Weighted clusters for the mixed-field Ising antiferromagnet on the frustrated bilayer square-octagon lattice, J = (1, 1, 1, 1, 1), g = 6, h = 3.5

Spins 1/2 with Pauli matrices X, Y, Z sit on the infinite frustrated bilayer square-octagon lattice. Its 2D cell has eight sites (A1 to A8), and A5(0,−1) is A5 shifted by (0,−1) cells. Each cell's 28 bonds form five symmetry classes:
class 1, J₁ = 1: A1–A2, A1–A8, A2–A5, A3–A4, A3–A7, A4–A6, A5–A8, A6–A7 (in a layer, making squares)
class 2, J₂ = 1: A1–A5(0,−1), A2–A8(−1,0), A3–A6(−1,0), A4–A7(0,1) (in a layer, making dimers)
class 3, J₃ = 1: A1–A7, A2–A3, A4–A5, A6–A8 (rungs, making dimers)
class 4, J₄ = 1: A1–A3, A1–A6, A2–A4, A2–A7, A3–A5, A4–A8, A5–A6, A7–A8 (diagonals between the layers, making squares)
class 5, J₅ = 1: A1–A4(0,−1), A2–A6(−1,0), A3–A8(−1,0), A5–A7(0,1) (diagonals between the layers, making dimers)
H = Σ J ZᵢZⱼ − h Σ Xᵢ − g Σ Zᵢ counts each bond once, with g = 6 and h = 3.5. Bound the ground-state energy per site, e.

Bounds are rounded outwards (lower ones down, upper ones up). Gaps and percentages come from the printed numbers.

Let z₁, z₂, z₃, z₄, z₅ be the means of ⟨ZZ⟩ over each class, x that of ⟨X⟩ over the sites and m that of ⟨Z⟩ over the sites. Then e = z₁ + 0.5 z₂ + 0.5 z₃ + z₄ + 0.5 z₅ − 3.5 x − 6m. A site's X term anticommutes with its half of its bonds plus its Z term, of norm 9.5. Their squares add, so e ≥ −√(3.5² + 9.5²) ≥ −10.1243.

Any state bounds e from above. These repeat a unit along the given cell vectors, perhaps with commuting or disjoint gates on top, so that interval arithmetic can evaluate them on the infinite lattice.
optimized unit | repeated by | e ≤
eight unentangled spins | (1,0) (0,1) | −5.1652
eight spins with 28 commuting gates exp(−iθSᶻSᶻ), one a bond, in local axes | (1,0) (0,1) | −5.2487
one 16-site cluster | (1,1) (1,−1) | −5.2373
one 16-site cluster joined by three 4-site gates | (1,1) (1,−1) | −5.2567

For Anderson's cluster bound, spread one cell's total couplings, 8 for z₁, 4 for z₂, 4 for z₃, 8 for z₄, 4 for z₅, −28 for x and −48 for m, over the matching terms in a cluster, to make an operator W. Averaged over its symmetry copies, ⟨W⟩ = 8e in the ground state, so e ≥ λ/8 for its lowest eigenvalue λ. The weights can be tuned, and other terms added with weights that cancel over equivalent places, since neither changes that average. These are five of 36 clusters tried with tuned weights, each the best trade-off of bound and simplicity in its size range, except III, picked as a weaker contrast:
I, a tetrahedron with two of its eight neighbours: A1, A7, A4(0,−1), A5(0,−1), A2(0,−1), A3(0,−1)
II, a class-3 bond with its six neighbours: A1, A7, A4(0,−1), A5(0,−1), A2, A3, A6, A8
III, a class-5 bond with six of its ten neighbours: A1, A4(0,−1), A7, A5(0,−1), A2, A8, A3(0,−1), A6(0,−1)
IV, a class-3 bond with its six neighbours and two further sites: A1, A7, A4(0,−1), A5(0,−1), A2, A3, A6, A8, A4, A5
V, a class-1 square with eight of its twelve neighbours: A1, A2, A5, A8, A3, A4, A6, A7, A1(0,1), A2(1,0), A5(0,−1), A8(−1,0)

The table has certified lower bounds on e, with the number of free weights in brackets. The gap is from a row's best bound to the best trial state's energy, relative to that energy's magnitude, 5.2567.
cluster | sites | bonds by class | equal weights | tuned weights | added pair terms | added three-site terms | gap | seconds
I | 6 | 2+2+3+2+2 | −5.7491 | −5.3237 (6) | −5.3236 (16) | −5.3234 (44) | 1.3% | 0.3
II | 8 | 4+2+4+4+2 | −6.3241 | −5.2855 (6) | −5.2855 (16) | −5.2854 (44) | 0.55% | 0.5
III | 8 | 4+2+2+4+2 | −5.5791 | −5.3256 (5) | −5.3256 (12) | −5.3255 (26) | 1.3% | 0.3
IV | 10 | 8+2+5+8+2 | −5.6142 | −5.2790 (11) | −5.2757 (42) | −5.2756 (216) | 0.36% | 19
V | 12 | 8+4+4+8+4 | −5.4786 | −5.2897 (5) | −5.2897 (17) | not run | 0.63% | 2
On IV, tuned weights close 94% of the gap from −5.6142, added pair terms 0.92% and added three-site terms 0.028%. The 10 sites of IV beat the 12 of V by 0.0141.

Number the sites of II from 1 to 8. Each row's terms share its weight evenly.
for | terms | equal weight | mean in a ground state of that W | tuned weight
z₁ | 1–5, 1–8, 2–6, 2–7 | 8 | −0.689 | 8
z₂ | 1–4, 2–3 | 4 | −0.689 | 4
z₃ | 1–2 | 1 | 0.545 | 2.4
z₃ | 3–4 | 1 | 0.827 | 0.5
z₃ | 5–6, 7–8 | 2 | 0.827 | 1.1
z₄ | 1–6, 1–7, 2–5, 2–8 | 8 | −0.689 | 8
z₅ | 1–3, 2–4 | 4 | −0.689 | 4
x | 1, 2 | −7 | 0.660 | −21.9
x | 3, 4 | −7 | 0.409 | −2
x | 5, 6, 7, 8 | −14 | 0.409 | −4.1
m | 1, 2 | −12 | −0.742 | −29.2
m | 3, 4 | −12 | 0.910 | −6.3
m | 5, 6, 7, 8 | −24 | 0.910 | −12.5
Equal weights let m be −0.742 on site 1 but 0.910 on the equivalent site 3. Tuning gives these two terms the weights −15 and −3.2, and both means become 0.497 in a mixture of the tuned W's lowest states. With these rounded weights, interval Cholesky factorization proves W ≥ −42.2862, so e ≥ −5.2858. The table's −5.2855 comes from a separate certificate, with the weights tuned to seven decimals.

The best lower bound is the table's entry for IV with added three-site terms, whose certificate isn't printed. So −5.2756 ≤ e ≤ −5.2567, which is 0.0915 to 0.1104 below the unentangled state's −5.1652. Diagonalizing 16 sites with periods (1,1) (1,−1) gives an uncertified −5.2629.
uncertified mean | optimum of cluster IV | best trial state | difference × coefficient in e
z₁ | 0.1722 | 0.2056 | 0.0334
z₂ | 0.1730 | 0.2097 | 0.0184
z₃ | 0.2404 | 0.2374 | −0.0015
z₄ | 0.1722 | 0.2056 | 0.0334
z₅ | 0.1730 | 0.2097 | 0.0184
x | 0.8295 | 0.8352 | −0.0200
m | 0.5017 | 0.5122 | −0.0630
The last column adds up to 0.0191, which differs from cluster IV's gap of 0.0189 owing to rounding.

Retuning cluster IV, without added terms, at other values of g gives these bounds, beside some of its uncertified means:
g | e ≥ | m
0 | −3.8433 | 0.00
2 | −3.9868 | 0.15
4 | −4.4537 | 0.32
8 | −6.4413 | 0.66
10 | −7.8829 | 0.78
14 | −11.2960 | 0.91
Used as a trial state at another g, the original ground state has energy e + (−m)(g − 6), which can't be below that row's bound. Since e ≤ −5.2567, g = 8 gives m ≤ (−6.4413 + 5.2567)/(−2) ≤ 0.593 and g = 4 gives m ≥ (−4.4537 + 5.2567)/2 ≥ 0.401.